The lowest σ level of charges 2 and −1 at R = 0.34, by local energies

In atomic units and in the 3D continuum, one electron has h = −∇²/2 − 2/r₁ + 1/r₂, with the two centres fixed 0.34 apart. Bound its lowest energy E.

Final and intermediate bounds are rounded outwards (lower ones down, upper ones up), with their coefficients and those of P rounded in the safe direction. Gaps come from the printed bounds.

1. One centre. Dropping 1/r₂ leaves an atom: E ≥ −2²/2 = −2.

2. Separation. Put ξ = (r₁ + r₂)/0.34, η = (r₂ − r₁)/0.34, x = (1 − η)/2 and ψ = (ξ + c)^σ·e^(βη − pξ)P(x), with σ = 0.34/(2p) − 1. Then hψ/ψ + 2p²/0.34² = (GP/P − f)/(2r₁r₂), where y = 1/(ξ + c),
f = σ[2pc + σ + 1 − 2(p(c² − 1) + cσ)y + (σ − 1)(c² − 1)y²] and GP = x(1 − x)(4(p² − β²)P + 4βP′ − P″) + (1 − 2x)((2β − 1.02)P − P′).
By Barta's inequality, P > 0 and GP ≥ P·max f prove that h is at least −2p²/R², with R the distance between the centres. P comes from the power series, and a polynomial is nonnegative on [0, 1] if its coefficients' running sums are.
At p = 0.22, σ = 0.34/0.44 − 1 ≈ −0.22727, and c = 1.3 gives f ≤ −0.305 − 0.065y + 0.193y² ≤ −0.296 for 0 < y ≤ 1/2.3.
With β = 0.4, P = 1 has GP + 0.296P = 0.076 − 0.0064x + 0.4464x², with running sums 0.076, 0.0696, 0.516.
So E ≥ −2·0.22²/0.34² = −242/289 ≥ −0.83738.
At p = 0.193, σ = 0.34/0.386 − 1 ≈ −0.11917, and c = 1.14 gives f ≤ −0.1574 − 0.0185y + 0.0400y² ≤ −0.1573 for 0 < y ≤ 1/2.14.
With β = 0.225, P = 1 − 0.42x has GP + 0.1573P = 0.0073 + 0.04183x − 0.02482432x² − 0.02247168x³, with running sums 0.0073, 0.04913, 0.02430568, 0.001834.
So E ≥ −2·0.193²/0.34² ≥ −0.64445.
At p = 0.1906, σ = 0.34/0.3812 − 1 ≈ −0.10808, and c = 1.127 gives f ≤ −0.14283 − 0.01520y + 0.03236y² ≤ −0.14282 for 0 < y ≤ 1/2.127.
With β = 0.275, P = 1 − 0.328x − 0.032x² has GP + 0.14282P = 0.00082 + 0.00132848x + 0.00929351168x² − 0.00620722176x³ − 0.00502996992x⁴, with running sums 0.00082, 0.00214848, 0.01144199168, 0.00523476992, 0.0002048.
So E ≥ −2·0.1906²/0.34² ≥ −0.62852.

3. A trial state. Take e^(−0.205ξ)Y with Y = 1 + 0.5η + 0.09η². The volume element is (ξ² − η²)dξ dη. So for charges Z₁ and Z₂ and a decay rate w in ξ, ⟨h⟩ = 2⟨w²(ξ² − 1) + (1 − η²)Y′²/Y² − R(Z₁ + Z₂)ξ − R(Z₁ − Z₂)η⟩/(R²⟨ξ² − η²⟩), with separate averages over ξ and η. The weight e^(−0.41ξ) on ξ > 1 gives ⟨ξ⟩ = 141/41 and ⟨ξ²⟩ = 29881/1681. Also
Y² = 1 + η + 0.43η² + 0.09η³ + 0.0081η⁴ and (1 − η²)Y′² = 0.25 + 0.18η − 0.2176η² − 0.18η³ − 0.0324η⁴.
The weight Y² has mean about 1.144953 on |η| < 1, and gives ⟨η⟩ ≈ 0.306854, ⟨η²⟩ ≈ 0.367256 and ⟨(1 − η²)Y′²/Y²⟩ ≈ 0.149339. So
⟨h⟩ ≈ 2(0.205²·16.7757 + 0.149339 − 0.34·3.43902 − 1.02·0.306854)/(0.34²(17.7757 − 0.367256)), and ⟨h⟩ ≤ −0.62404.

Result: −0.62852 ≤ E ≤ −0.62404. Relative to the trial state's total binding, 0.62404, the gaps are 220% (one centre), 34.2% (P of degree 0), 3.3% (P of degree 1) and 0.72% (P of degree 2). Numerical separation gives −0.62496 (uncertified), 0.00356 above the lower bound and 0.00092 below the upper. At p = 0.1906, the best functions of ξ and η would have max f ≈ −0.144208 and min GP/P ≈ −0.140686 (uncertified), where the proof has −0.14282 for both.
With the centres' own energy −2/0.34, the total lies between −6.51088 and −6.50639, at least 4.50639 below the separated limit −2.

Second case. One electron has h = −∇²/2 − 2/r₁ + 1/r₂, with the two centres fixed 0.58 apart.

1. One centre. As in the last case.

2. Separation. Put ξ = (r₁ + r₂)/0.58, η = (r₂ − r₁)/0.58, x = (1 − η)/2 and ψ = (ξ + c)^σ·e^(βη − pξ)P(x), with σ = 0.58/(2p) − 1. Then hψ/ψ + 2p²/0.58² = (GP/P − f)/(2r₁r₂), where y = 1/(ξ + c),
f = σ[2pc + σ + 1 − 2(p(c² − 1) + cσ)y + (σ − 1)(c² − 1)y²] and GP = x(1 − x)(4(p² − β²)P + 4βP′ − P″) + (1 − 2x)((2β − 1.74)P − P′).
At p = 0.42, σ = 0.58/0.84 − 1 ≈ −0.30952, and c = 1.24 gives f ≤ −0.536 − 0.097y + 0.218y² ≤ −0.535 for 0 < y ≤ 1/2.24.
With β = 0.625, P = 1 has GP + 0.535P = 0.045 + 0.1231x + 0.8569x², with running sums 0.045, 0.1681, 1.025.
So E ≥ −2·0.42²/0.58² = −882/841 ≥ −1.04876.
At p = 0.376, σ = 0.58/0.752 − 1 ≈ −0.22872, and c = 1.19 gives f ≤ −0.3810 − 0.0529y + 0.1170y² ≤ −0.3807 for 0 < y ≤ 1/2.19.
With β = 0.4, P = 1 − 0.56x has GP + 0.3807P = 0.0007 + 0.102712x − 0.04058624x² − 0.04171776x³, with running sums 0.0007, 0.103412, 0.06282576, 0.021108.
So E ≥ −2·0.376²/0.58² ≥ −0.84053.
At p = 0.3701, σ = 0.58/0.7402 − 1 ≈ −0.21643, and c = 1.18 gives f ≤ −0.35862 − 0.04768y + 0.10331y² ≤ −0.35862 for 0 < y ≤ 1/2.18.
With β = 0.35, P = 1 − 0.682x + 0.071x² has GP + 0.35862P = 0.00062 − 0.0002028x + 0.01528088072x² − 0.00752428188x³ − 0.00411061884x⁴, with running sums 0.00062, 0.0004172, 0.01569808072, 0.00817379884, 0.00406318.
So E ≥ −2·0.3701²/0.58² ≥ −0.81436.

3. A trial state. Take e^(−0.415ξ)Y with Y = 1 + 0.83η + 0.25η². The weight e^(−0.83ξ) on ξ > 1 gives ⟨ξ⟩ = 183/83 and ⟨ξ²⟩ = 43489/6889. Also
Y² = 1 + 1.66η + 1.1889η² + 0.415η³ + 0.0625η⁴ and (1 − η²)Y′² = 0.6889 + 0.83η − 0.4389η² − 0.83η³ − 0.25η⁴.
The weight Y² has mean 1.4088 on |η| < 1, and gives ⟨η⟩ = 9545/21132, ⟨η²⟩ ≈ 0.411728 and ⟨(1 − η²)Y′²/Y²⟩ = 821/2348. So
⟨h⟩ ≈ 2(0.415²·5.31282 + 0.349659 − 0.58·2.20482 − 1.74·0.451685)/(0.58²(6.31282 − 0.411728)), and ⟨h⟩ ≤ −0.80606.

Result: −0.81436 ≤ E ≤ −0.80606. Relative to the trial state's total binding, 0.80606, the gaps are 148% (one centre), 30.1% (P of degree 0), 4.3% (P of degree 1) and 1.0% (P of degree 2). Numerical separation gives −0.80790 (uncertified). At p = 0.3701, the best functions of ξ and η would have max f ≈ −0.362424 and min GP/P ≈ −0.356090 (uncertified), where the proof has −0.35862 for both.
With the centres' own energy −2/0.58, the total lies between −4.26264 and −4.25433, at least 2.25433 below the separated limit −2.

Third case. One electron has h = −∇²/2 − 2/r₁ + 1/r₂, with the two centres fixed 0.97 apart.

1. One centre. As in the last case.

2. Separation. Put ξ = (r₁ + r₂)/0.97, η = (r₂ − r₁)/0.97, x = (1 − η)/2 and ψ = (ξ + c)^σ·e^(βη − pξ)P(x), with σ = 0.97/(2p) − 1. Then hψ/ψ + 2p²/0.97² = (GP/P − f)/(2r₁r₂), where y = 1/(ξ + c),
f = σ[2pc + σ + 1 − 2(p(c² − 1) + cσ)y + (σ − 1)(c² − 1)y²] and GP = x(1 − x)(4(p² − β²)P + 4βP′ − P″) + (1 − 2x)((2β − 2.91)P − P′).
At p = 0.78, σ = 0.97/1.56 − 1 ≈ −0.37821, and c = 1.2 gives f ≤ −0.943 − 0.083y + 0.230y² ≤ −0.933 for 0 < y ≤ 1/2.2.
With β = 1, P = 1 has GP + 0.933P = 0.023 + 0.2536x + 1.5664x², with running sums 0.023, 0.2766, 1.843.
So E ≥ −2·0.78²/0.97² ≥ −1.29323.
At p = 0.75, σ = 0.97/1.5 − 1 ≈ −0.35333, and c = 1.2 gives f ≤ −0.864 − 0.066y + 0.211y² ≤ −0.850 for 0 < y ≤ 1/2.2.
With β = 0.8, P = 1 − 0.46x has GP + 0.850P = 0.1296x + 0.7194x² − 0.1426x³, with running sums 0, 0.1296, 0.849, 0.7064.
So E ≥ −2·0.75²/0.97² ≥ −1.19567.
At p = 0.7202, σ = 0.97/1.4404 − 1 ≈ −0.32658, and c = 1.172 gives f ≤ −0.77123 − 0.07425y + 0.16185y² ≤ −0.77110 for 0 < y ≤ 1/2.172.
With β = 0.7, P = 1 − 0.7389x + 0.0335x² has GP + 0.77110P = 0.00000537x + 0.001746318976x² + 0.002204568384x³ − 0.00384419736x⁴, with running sums 0, 0.00000537, 0.001751688976, 0.00395625736, 0.00011206.
So E ≥ −2·0.7202²/0.97² ≥ −1.10254.

3. A trial state. Take e^(−0.81ξ)Y with Y = 1 + 1.36η + 0.65η². The weight e^(−1.62ξ) on ξ > 1 gives ⟨ξ⟩ = 131/81 and ⟨ξ²⟩ = 19661/6561. Also
Y² = 1 + 2.72η + 3.1496η² + 1.768η³ + 0.4225η⁴ and (1 − η²)Y′² = 1.8496 + 3.536η − 0.1596η² − 3.536η³ − 1.69η⁴.
The weight Y² has mean 64031/30000 on |η| < 1, and gives ⟨η⟩ = 37808/64031, ⟨η²⟩ ≈ 0.4795851 and ⟨(1 − η²)Y′²/Y²⟩ = 43752/64031. So
⟨h⟩ ≈ 2(0.81²·1.996647 + 0.6832940 − 0.97·1.617284 − 2.91·0.5904640)/(0.97²(2.996647 − 0.4795851)), and ⟨h⟩ ≤ −1.09253.

Result: −1.10254 ≤ E ≤ −1.09253. Relative to the trial state's total binding, 1.09253, the gaps are 83.1% (one centre), 18.4% (P of degree 0), 9.4% (P of degree 1) and 0.92% (P of degree 2). Numerical separation gives −1.09842 (uncertified). At p = 0.7202, the best functions of ξ and η would have max f ≈ −0.775713 and min GP/P ≈ −0.770904 (uncertified), where the proof has −0.77110 for both.
With the centres' own energy −2/0.97, the total lies between −3.16440 and −3.15438, at least 1.15438 below the separated limit −2.